Ground-state phase diagram of the 4-state Potts model on the hexagonal diamond lattice

The infinite hexagonal diamond lattice has sites (1,0,−1), (0,0,0), (0,0,3), (1,0,4), repeated with periods (1,1,0), (−1,2,0) and (0,0,8), with metric R² = 8x² + 8xy + 8y² + z². Each site has one of 4 colours s, and H = Σ J δ(sᵢ, sⱼ), counting each pair once, with couplings labelled by symmetry class.

class | R² | example | pairs per site
1 | 9 | (1,0,−1) to (0,0,0), Δz = ±1 | 3/2
1′ | 9 | (0,0,0) to (0,0,3), Δz = ±3 | 1/2
2 | 24 | (0,0,0) to (1,1,0), Δz = 0 | 3

Bound the ground-state energy per site, E₀, for all real J₁, J₁′ and J₂.

With spatial averages P = ⟨δ(sᵢ, sⱼ)⟩, the energy per site is E = (3/2)J₁P₁ + (1/2)J₁′P₁′ + 3J₂P₂. An inequality that holds in every state of a small cluster can be averaged over all the cluster's symmetry images. That makes it a linear constraint on these moments in any configuration, periodic or not. Below, a, b, c, … are the values on a cluster's sites, in order, and brackets give the classes of their pairs.

On the triangle a (1,0,−1), b (0,0,0), c (1,1,0) [ab, ac in class 1; bc in 2], weights −1, 1, 1 give ⟨Σ N²⟩ = 3 − 4P₁ + 2P₂ ≥ 1, or L₁ = 1 − 2P₁ + P₂ ≥ 0. Here N is the total weight of the sites of one colour, and 4 integers with a given sum have the least Σ N² when as equal as possible.
On the tetrahedron a (1,0,−1), b (2,−1,0), c (0,0,0), d (1,1,0) [ab, ac, ad in 1; bc, bd, cd in 2], weights −1, 1, 1, 1 give ⟨Σ N²⟩ = 4 − 6P₁ + 6P₂ ≥ 1+1, or L₂ = 1 − 3P₁ + 3P₂ ≥ 0.

These, with the obvious P₁ ≥ 0, P₁′ ≥ 0, 1 − P₁′ ≥ 0, P₂ ≥ 0 and 1 − P₂ ≥ 0, enclose a polytope with 10 vertices. As E is linear, its least value at a vertex bounds E₀ from below.

vertex | k with Lₖ = 0 | P₁ | P₁′ | P₂ | E
I | 1 | 1 | 1 | 1 | (3J₁ + J₁′ + 6J₂)/2
II | 1 | 1 | 0 | 1 | (3J₁ + 6J₂)/2
III | – | 0 | 1 | 1 | (J₁′ + 6J₂)/2
IV | – | 0 | 0 | 1 | 3J₂
V | 1, 2 | 2/3 | 1 | 1/3 | (2J₁ + J₁′ + 2J₂)/2
VI | 1, 2 | 2/3 | 0 | 1/3 | J₁ + J₂
VII | 2 | 1/3 | 1 | 0 | (J₁ + J₁′)/2
VIII | 2 | 1/3 | 0 | 0 | J₁/2
IX | – | 0 | 1 | 0 | J₁′/2
X | – | 0 | 0 | 0 | 0

Periodic structures realize these:
I: colour 1 everywhere.
II: colour 1 where 2x − 2y + 3z ≡ 2, 3 mod 6; otherwise colour 2 (4-site cell).
III: colour 1 where x − y ≡ 1 mod 3; otherwise colour 2 (4-site cell).
IV: colour 1 where 2x − 2y + 3z ≡ 2 mod 6; colour 2 for 0; otherwise colour 3 (4-site cell).
V: colour 1 where x − y ≡ 0, 1 mod 6; otherwise colour 2 (8-site cell).
VI: colour 1 where 8x + 8y + z ≡ 0, 7 mod 16; colour 2 for 8, 15; colour 3 for 3, 12; otherwise colour 4 (8-site cell).
VII: colour 1 where y ≡ 0 mod 3; colour 2 for 2; otherwise colour 3 (12-site cell).
VIII: colour 1 where 8x + 3z ≡ 0, 17, 20, 21 mod 24; colour 2 for 9, 12, 13, 16; otherwise colour 3 (12-site cell).
IX: colour 1 at (0,2,−1), (0,0,0), (0,0,3), (0,2,4); colour 2 at (1,3,−1), (1,1,0), (1,1,3), (1,3,4); colour 3 at (1,0,−1), (3,0,0), (3,0,3), (1,0,4); otherwise colour 4, with periods (0,0,8), (2,2,0), (−2,4,0) (16-site cell).
X: colour 1 at (0,2,−1), (0,0,0), (1,1,3), (1,3,4); colour 2 at (1,0,−1), (3,0,0), (0,3,3), (2,1,4); colour 3 at (1,3,−1), (1,1,0), (3,0,3), (1,0,4); otherwise colour 4, with periods (0,0,8), (2,2,0), (−2,4,0) (16-site cell).

As all 10 are realized, the bound is always exact. A realized vertex is a ground state wherever no adjacent vertex (in brackets) is lower, for example:
IV: J₁ ≥ 0 (II), J₁′ ≥ 0 (III), J₂ ≤ 0 (X).
V: J₁ + 4J₂ ≥ 0 (I), J₁′ ≤ 0 (VI), J₁ + 2J₂ ≤ 0 (VII).
VI: J₁ + 4J₂ ≥ 0 (II), J₁′ ≥ 0 (V), J₁ + 2J₂ ≤ 0 (VIII).
VII: J₁ + 2J₂ ≥ 0 (V), J₁′ ≤ 0 (VIII), J₁ ≤ 0 (IX).
VIII: J₁ + 2J₂ ≥ 0 (VI), J₁′ ≥ 0 (VII), J₁ ≤ 0 (X).
IX: J₂ ≥ 0 (III), J₁ ≥ 0 (VII), J₁′ ≤ 0 (X).
X: J₂ ≥ 0 (IV), J₁ ≥ 0 (VIII), J₁′ ≥ 0 (IX).

The last table starts from the box in which each moment has its own range, and admits the Lₖ by cluster size. It counts the region's vertices and those that a structure realizes. The searches whose results were kept took 0.01 s, with candidate clusters and inequalities already listed.

inequalities | vertices | realized | relative volume
none | 8 | 6 | 1.38
up to 3 sites | 8 | 6 | 1.04
up to 4 sites | 10 | 10 | 1.00